Quantum free energy of an octic well at T = 1

With ħ and Boltzmann's constant 1, H = p²/2 + V on the whole line, and V = (1/2)x⁸ + x⁴ − 2x². Bound F = −T ln Z, where Z = tr e^(−H/T).

Bounds are rounded outwards (lower ones down, upper ones up), and the gaps between them come from the printed numbers, unless stated otherwise.

Take a Gaussian state centred at 0 with variances 1/4 in x and 3/2 in p. By Wick, ⟨x⁸⟩ = 105/256, ⟨x⁴⟩ = 3/16 and ⟨x²⟩ = 1/4, so ⟨H⟩ = 3/4 + 105/512 + 3/16 − 1/2 = 329/512. The variances' product is (n + ½)² = 3/8, and that Bose occupation n gives the entropy S = (n + 1)ln(n + 1) − n ln n ≈ 0.3641. Any state has ⟨H⟩ − TS ≥ F (Gibbs–Bogoliubov), so F ≤ 0.2785.

Oscillator states |n⟩ of frequency 5/2 have ⟨H⟩ = (7/125)n⁴ + (14/125)n³ + (13/25)n² + (457/500)n + 429/1000, whose lowest values are 0.429, 2.031, 6.129, 15.411, 33.909. By Peierls's inequality their Boltzmann factors sum to at most Z, so all those with n ≤ 39 together give F ≤ 0.2427.

From below, V = (78/125)x² − 784/625 + P with P = ((1/2)x⁴ + (4/5)x² + 49/25)(x² − 4/5)² ≥ 0. Dropping P lowers every level, and leaves a harmonic well with floor −784/625 and ω² = 156/125. The floor plus T ln(2 sinh(ω/2T)), about −1.2544 + 0.1622, gives F ≥ −1.0922.

Golden–Thompson, tr e^(A+B) ≤ tr e^A e^B, puts F above its classical value: Z ≤ √(T/2π) ∫e^(−V/T). The first factor is 0.39894, and interval arithmetic puts the integral at most 3.5285, so F ≥ −0.3420. Keeping ω²x²/2 with the kinetic energy, for ω = 3/2, Mehler's kernel gives Z ≤ √(ω/(2π sinh(ω/T))) ∫exp((κx² − V)/T) with κ = ω²/2 − Tω tanh(ω/2T) ≈ 0.1723. The first factor is 0.33484, and with κ unrounded the integral is at most 3.8484, so F ≥ −0.2536.

Jensen's inequality for paths about their centroid (Feynman–Hibbs) smears V with variance 1/(12T) = 1/12 into (1/2)x⁸ + (7/6)x⁶ + (83/48)x⁴ − (397/288)x² − 1981/13824. The same formula then bounds Z from below, with an integral of at least 2.26813, so F ≤ 0.1000. Binding paths to their centroid with frequency ω = 3 (Feynman–Kleinert) cuts the variance to v = (T/ω²)(u coth u − 1) ≈ 0.073021, where u = ω/2T, and adds T ln(sinh u/u) − ω²v/2 ≈ 0.02172. The potential is then about 0.5x⁸ + 1.022x⁶ + 1.560x⁴ − 1.480x² − 0.1068. Unrounded, it gives an integral of at least 2.3356, so F ≤ 0.0707.

Another split, picked for its gap in a larger basis, is V = (31/4)x² − 315/32 + P with P = ((1/2)x⁴ + (3/2)x² + 35/8)(x² − 3/2)². Now keep P, and let Π project on the harmonic well's lowest states. The levels of ΠHΠ bound F from above. Replacing P by the smaller PΠ(ΠPΠ)⁻¹ΠP (Bazley–Fox) bounds it from below, and changes only finitely many harmonic levels, so the rest sum exactly. Gaps are relative to the estimated mean energy above V's minimum, Δ ≈ 1.34.
states | F ≥ | F ≤ | gap/Δ | time
2 | −1.179 | 0.635 | 135% | <0.01 s
4 | −0.022 | 0.067 | 6.6% | <0.01 s
6 | −0.008 | 0.045 | 4.0% | <0.01 s
8 | 0.0081 | 0.0163 | 0.61% | <0.01 s
12 | 0.0110 | 0.0123 | 0.097% | <0.01 s
16 | 0.01154 | 0.01175 | 0.016% | <0.01 s
24 | 0.0116010 | 0.0116065 | 0.00041% | <0.01 s
With 12 states the first levels lie in [0.2294, 0.2302], [1.697, 1.700], [4.552, 4.563], [8.16, 8.20], [12.45, 12.56]. With the first split, 12 states would leave an unrounded gap of 16% of Δ. That split's harmonic bound beats the first row's lower bound.

These are the bounds on F over a range of temperatures, with each simple method's parameters chosen anew.
T | harmonic: F ≥ | classical: F ≥ | Mehler: F ≥ | 24 states | Gaussian: F ≤ | Peierls: F ≤ | Hibbs: F ≤ | Kleinert: F ≤
4 | −5.232 | −3.206 | −3.134 | [−2.985, −2.984] | −2.132 | −2.508 | −2.972 | −2.975
2 | −2.207 | −1.009 | −0.926 | [−0.731, −0.730] | −0.258 | −0.413 | −0.696 | −0.705
1 | −1.093 | −0.342 | −0.254 | [0.011, 0.012] | 0.279 | 0.243 | 0.100 | 0.071
1/2 | −0.729 | −0.239 | −0.153 | [0.203, 0.204] | 0.382 | 0.381 | 0.404 | 0.315
1/4 | −0.629 | −0.327 | −0.242 | [0.229, 0.230] | 0.388 | 0.388 | 1.013 | 0.376